Combining N-representability conditions on a budget: 8 electrons in 6 orbitals of CuH₄⁻ with its Cu–H2, Cu–H3, Cu–H4 and Cu–H5 bonds stretched to 2.50 Å

CuH₄⁻, square planar at the metal, with its Cu–H2, Cu–H3, Cu–H4 and Cu–H5 bonds stretched from 1.51 to 2.50 Å. It lies in the xy plane. We keep 8 electrons in 6 delocalized RHF/def2-SVP orbitals, named by their main parts, and freeze the other 26. Filled in the mean field: 1 = dx²−y²(Cu), 2 = [s(H2) − s(H3)] + σ(H3–Cu–H5) + σ(H3–Cu–H4), 3 = s(H2) − s(H3), 4 = σ(H3–Cu–H5) − σ(H3–Cu–H4). Empty: 5 = s(H2) + s(H3) − s(H4) − s(H5), 6 = s(Cu).

H = Σ h_pq E_pq + ½ Σ (pq|rs)(E_pq E_rs − δ_qr E_ps), where E_pq = a_p†a_q + b_p†b_q, and a and b annihilate up and down electrons. Our bounds are for this finite model, defined by these rounded integrals, with h_pq = h_qp, (pq|rs) = (qp|rs) = (rs|pq) and all others zero. All energies are in millihartree.
h11 = −2564, h22 = −1636, h33 = −1560, h44 = −1560, h55 = −1588, h66 = −1606, h12 = −1, h15 = 259, h16 = 1, h26 = −135
(11|11) = 889, (11|22) = 246, (11|33) = 226, (11|44) = 226, (11|55) = 270, (11|66) = 335, (22|22) = 225, (22|33) = 227, (22|44) = 227, (22|55) = 240, (22|66) = 231, (33|33) = 309, (33|44) = 156, (33|55) = 248, (33|66) = 225, (44|44) = 309, (44|55) = 248, (44|66) = 225, (55|55) = 273, (55|66) = 239, (66|66) = 264
(12|12) = 8, (13|13) = 10, (14|14) = 10, (15|15) = 59, (16|16) = 7, (23|23) = 89, (24|24) = 89, (25|25) = 71, (26|26) = 34, (35|35) = 104, (36|36) = 31, (45|45) = 104, (46|46) = 31, (56|56) = 45
(11|12) = 1, (11|15) = −193, (11|16) = −1, (11|26) = 66, (22|15) = −3, (22|26) = −7, (33|12) = 22, (33|15) = 5, (33|16) = −8, (33|25) = 73, (33|26) = −18, (33|56) = −55, (44|12) = −22, (44|15) = 5, (44|16) = 8, (44|25) = −73, (44|26) = −18, (44|56) = 55, (55|15) = −3, (55|26) = −27, (66|15) = −29, (66|26) = 16
(12|16) = 1, (12|25) = 20, (12|56) = −15, (13|23) = 28, (13|35) = 30, (13|36) = −12, (14|24) = −29, (14|45) = 30, (14|46) = 12, (15|26) = −25, (16|25) = −9, (16|56) = 7, (23|35) = 94, (23|36) = −41, (24|45) = −94, (24|46) = −41, (25|56) = −54, (35|36) = −50, (45|46) = 50

What is the best lower bound on the energy E of the lowest singlet that we can find, if the conditions that we add to P, Q and G may cost 800 in all? The variational 2-RDM (two-electron reduced density matrix) lower bound, or bootstrap, is a semidefinite program. Its unknowns are the one- and two-body moments (expectation values), and it minimizes ⟨H⟩ under conditions that the true state meets. The moments that it finds, the minimizer, need not be those of any state. They can be taken real, and averaged over spin rotations and the changes of orbitals' signs that leave H unchanged. We start with the sum rules ⟨N⟩ = 8, ⟨E_pq N⟩ = 8⟨E_pq⟩ and ⟨S²⟩ = 0, and with ⟨O†O⟩ ≥ 0 for every O that removes two electrons (the P condition), adds two (Q) or moves one (G).

For orbital 1, say, n1 = E11, m1 = 2 − n1, S1 is its spin, and z1, s1 and d1 project on zero, single and double occupation. A configuration lists the number of electrons in each orbital. The upper bound comes from a trial state, here the lowest singlet eigenvector, at −8203.152. Its main configurations, with their weights rounded down, are 222200 72.0%, 222020 9.0%, 220220 9.0%, 220211 3.4%, 222011 3.4%, 212201 1.1%. Numbers are computed in floating point unless they are called proved. Proved bounds are rounded outwards. Unproved energies and gains can be off by 1 in their last digit, as we round them so that they add up. Working uses the printed numbers, an expectation value given without working uses the unrounded moments, and a 0 may be a small number rounded.

P, Q and G give −8206.072, which leaves a gap of 2.920. We show a few of the moments, rounded, in units of 10⁻⁴. We mostly pick ones that differ a lot from the trial state's, or that a test below depends on.
moment | meaning | trial state | minimizer
m2 | holes in orbital 2 | 195 | 390
z2 | orbital 2 empty | 16 | 87
m2n5 | holes in orbital 2 times electrons in orbital 5 | 99 | 493
S2·S6 | spin correlation of orbital 2 and s(Cu) | −121 | −172
S3·S4 | spin correlation of orbital 3 and orbital 4 | 0 | −35
S4·S5 | spin correlation of orbital 4 and orbital 5 | 0 | −30
E62 | an electron from orbital 2 to s(Cu) | 1479 | 1573
Against the trial state, the minimizer changes the terms of H that move no electrons by +9.26. Among the others, it saves most on moving an electron from orbital 2 to s(Cu) (−4.63), then an electron from orbital 2 to orbital 5 (−3.92), then two electrons from orbital 2 and s(Cu) to orbital 5 (−1.79).

Erdahl's T1 condition is ⟨O†O + OO†⟩ ≥ 0 for any sum O of products of three annihilators. The three-body terms cancel. T2 is like T1, but for products of a creator followed by two annihilators. The negative eigenvalues of the whole T1 matrix, over spin orbitals, add up to −686 in those units, with most weight on products of the orbitals 256 (18%), 266 (12%), 456 (11%) and 356 (11%). Those of T2 add up to −5094, led by 5†46 (5%), 5†36 (5%), 6†56 (5%) and 2†26 (4%).

To find the numbered tests, we scan thousands of simple inequalities at the minimizer, and pick a few that it breaks, favouring short ones with a large estimated gain.

(1) An odd number of electrons in orbital 5 leaves a net spin. With Y = n5 − 1 and T = 2 S3 + 2 S4 + S5, Y + 2Tz is odd, so its square is at least 1, and averaging over rotations gives 3Y² + 4T² ≥ 3.
⟨Y²⟩ = ⟨1 − n5 + 2 d5⟩ = 10000 − 4664 + 2(1948) = 9232
⟨T²⟩ = ⟨3 s3 + 3 s4 + ¾ s5 + 8 S3·S4 + 4 S3·S5 + 4 S4·S5⟩ = 3(61) + 3(62) + ¾(768) + 8(−35) + 4(−29) + 4(−30) = 429
⟨3Y² + 4T² − 3⟩ = 3(9232) + 4(429) − 30000 = −588, which is impossible. The trial state gives 0.

(2) The spin of s(Cu) can couple to orbital 2 only while that holds one electron, and S2·S6 is −¾ in a singlet and ¼ in a triplet. So S2·S6 ≥ −¾ s2.
⟨¾ s2 + S2·S6⟩ = ¾(216) + (−172) = −10, which is impossible. The trial state gives 1.5.

(3) An odd number of electrons in dx²−y²(Cu) and orbital 5 leaves a net spin. With Y = m1 − n5 + 1 and T = S1 + 2 S3 + 2 S4 + S5, Y + 2Tz is odd, so 3Y² + 4T² ≥ 3.
⟨Y²⟩ = ⟨1 + 3 m1 − n5 + 2 z1 + 2 d5 − 2 m1n5⟩ = 10000 + 3(103) − 4664 + 2(21) + 2(1948) − 2(150) = 9283
⟨T²⟩ = ⟨¾ s1 + 3 s3 + 3 s4 + ¾ s5 + 4 S1·S3 + 4 S1·S4 + 2 S1·S5 + 8 S3·S4 + 4 S3·S5 + 4 S4·S5⟩ = ¾(61) + 3(61) + 3(62) + ¾(768) + 4(1) + 4(0) + 2(−42) + 8(−35) + 4(−29) + 4(−30) ≈ 395
⟨3Y² + 4T² − 3⟩ = 3(9283) + 4(395) − 30000 = −571, which is impossible. The trial state gives 1.9.

Braces limit O to some orbitals. Three sets in braces give the orbitals for each of O's three factors. Doublet or quartet limits O to that spin. We can ask that a few orbitals have a positive reduced density matrix, with only the electron numbers and spins that the other orbitals can complete. Its higher moments are new unknowns, shared with any other condition on those orbitals.
A condition's cost is its number of Lagrange multipliers: one for an equation or inequality, and r(r + 1)/2 for each spin block with r rows, which makes 2034 for P, Q and G. Its least eigenvalue is that of its matrix at the current minimizer, in the moments' units, with a row for each distinct product of operators. Its gain is the rise in the bound when we add it and solve again. A density matrix has a row for each allowed state. Higher moments are chosen to make the least eigenvalue as large as possible, even where kept conditions share them.
These are the candidates, each tried on its own. Some come from the tests. The others are of types drawn at random, with any orbitals picked from many choices for a large estimated gain, at this minimizer or at the one with another candidate added.
condition | cost | least eigenvalue | gain
(a) (3) alone | 1 | – | 0.122
(b) (1) alone | 1 | – | 0.111
(c) T2 on {3}†{3}{1,2,5,6} | 46 | −74 | 0.767
(d) density matrix of {2,3,5} | 91 | −7.2 | 0.640
(e) T1 on {3,4}{2,5,6}{2,5,6} | 192 | −67 | 0.940
(f) T1 on {2,3,5,6} | 220 | −66 | 0.522
(g) quartet T2 on {1,2,4,5,6}†{2,5,6}{4,5,6} | 465 | −78 | 1.409
(h) density matrix of {2,3,4,5} | 507 | −3.7 | 1.217

Do the gains add? We try some pairs.
conditions | cost | sum of their gains | gain together
(a) and (d) | 92 | 0.762 | 0.649
(a) and (g) | 466 | 1.531 | 1.409
(a) and (h) | 508 | 1.339 | 1.217
(b) and (c) | 47 | 0.878 | 0.775
(b) and (f) | 221 | 0.633 | 0.580
(b) and (h) | 508 | 1.328 | 1.217
(c) and (e) | 238 | 1.707 | 1.316
(d) and (e) | 283 | 1.580 | 1.160
(d) and (g) | 556 | 2.049 | 1.516
(e) and (g) | 657 | 2.349 | 1.546
(e) and (h) | 699 | 2.157 | 1.508
(f) and (g) | 685 | 1.931 | 1.493
Of these pairs, (e) and (g) overlap most, by 0.803. No pair gains much more than its parts.

These are all the combinations that fit the budget and leave no room for another candidate.
conditions | cost | sum of their gains | gain together
(a), (b), (c), (d), (e) and (f) | 551 | 3.102 | 1.332
(a), (b), (c), (d), (e) and (g) | 796 | 3.989 | 1.693
(a), (b), (c), (d) and (h) | 646 | 2.857 | 1.439
(a), (b), (c), (e) and (h) | 747 | 3.157 | 1.624
(a), (b), (c), (f) and (g) | 733 | 2.931 | 1.625
(a), (b), (c), (f) and (h) | 775 | 2.739 | 1.523
(a), (b), (d), (e) and (h) | 792 | 3.030 | 1.508
(a), (b), (d), (f) and (g) | 778 | 2.804 | 1.545
We keep (a), (b), (c), (d), (e) and (g). Adding up the separate gains would have made the same choice.

The gap is now 1.227. What is still wrong with the minimizer?
moment | meaning | trial state | minimizer
m3m4 | holes in orbital 3 times holes in orbital 4 | 155 | 37
S1·S4 | spin correlation of dx²−y²(Cu) and orbital 4 | 0 | −4
S3·S4 | spin correlation of orbital 3 and orbital 4 | 0 | −28
S4·S5 | spin correlation of orbital 4 and orbital 5 | 0 | 10
E62 | an electron from orbital 2 to s(Cu) | 1479 | 1538
Against the trial state, the minimizer changes the terms of H that move no electrons by +3.62. Among the others, it saves most on moving an electron from orbital 2 to s(Cu) (−1.28), then two electrons from dx²−y²(Cu) and orbital 2 to orbital 5 and s(Cu) (−1.21), then an electron from orbital 2 to orbital 5 (−1.00).

The negative eigenvalues of T1 add up to −254, led by 256 (17%), 156 (17%), 266 (14%) and 456 (12%). Those of T2 add up to −1479, led by 3†26 (9%), 3†16 (5%), 6†36 (4%) and 6†56 (3%).

(4) W = S3·S4 − S4·S5 vanishes unless orbital 4 has an unpaired electron. If only orbital 3 has one too, W ≥ −¾, and if only 5 has, W ≥ −¼. If both have, W is 0 in the quartet and ±½√3 in the doublets. So, rounding down, W ≥ −⅞ s4.
⟨⅞ s4 + S3·S4 − S4·S5⟩ = ⅞(24) + (−28) − 10 = −17, which is impossible. The trial state gives 0.

(5) The spin of orbital 4 can't pair fully with dx²−y²(Cu) and orbital 3 at once. They have spin j ≤ 1, and its product with a spin ½ is at least −(j + 1)/2. So S4·(S1 + S3) ≥ −s4.
⟨s4 + S1·S4 + S3·S4⟩ = 24 + (−4) + (−28) = −8, which is impossible. The trial state gives 0.

T2′ extends T2 by letting each of its two squares add its own single annihilators, on any of the same orbitals, to O.
Leaving out each addition in turn would lose 0.000, 0.000, 0.050, 0.008, 0.115 and 0.371. So (3), for one, could now be dropped. For comparison, P, Q and G would leave 1.318 with all of T1 at a cost of 2695, or 0.031 with all of T2′ at a cost of 30201.

For the conditions that we kept, the Lagrange multipliers write H as a constant plus terms with nonnegative expectation values (a sum-of-squares certificate, too long to print). Rounding them and the trial state, checking in exact arithmetic and rounding the result outwards proves −8204.379 ≤ E ≤ −8203.152.
Evaluating the certificate in the trial state shows where the remaining gap is, rounded so as to add up: 0.195 in P, 0.209 in Q, 0.434 in G, 0.016 in the density matrix of {2,3,5}, 0.179 in T1 on {3,4}{2,5,6}{2,5,6} and 0.194 in quartet T2 on {1,2,4,5,6}†{2,5,6}{4,5,6}. The other conditions have under 0.001 each.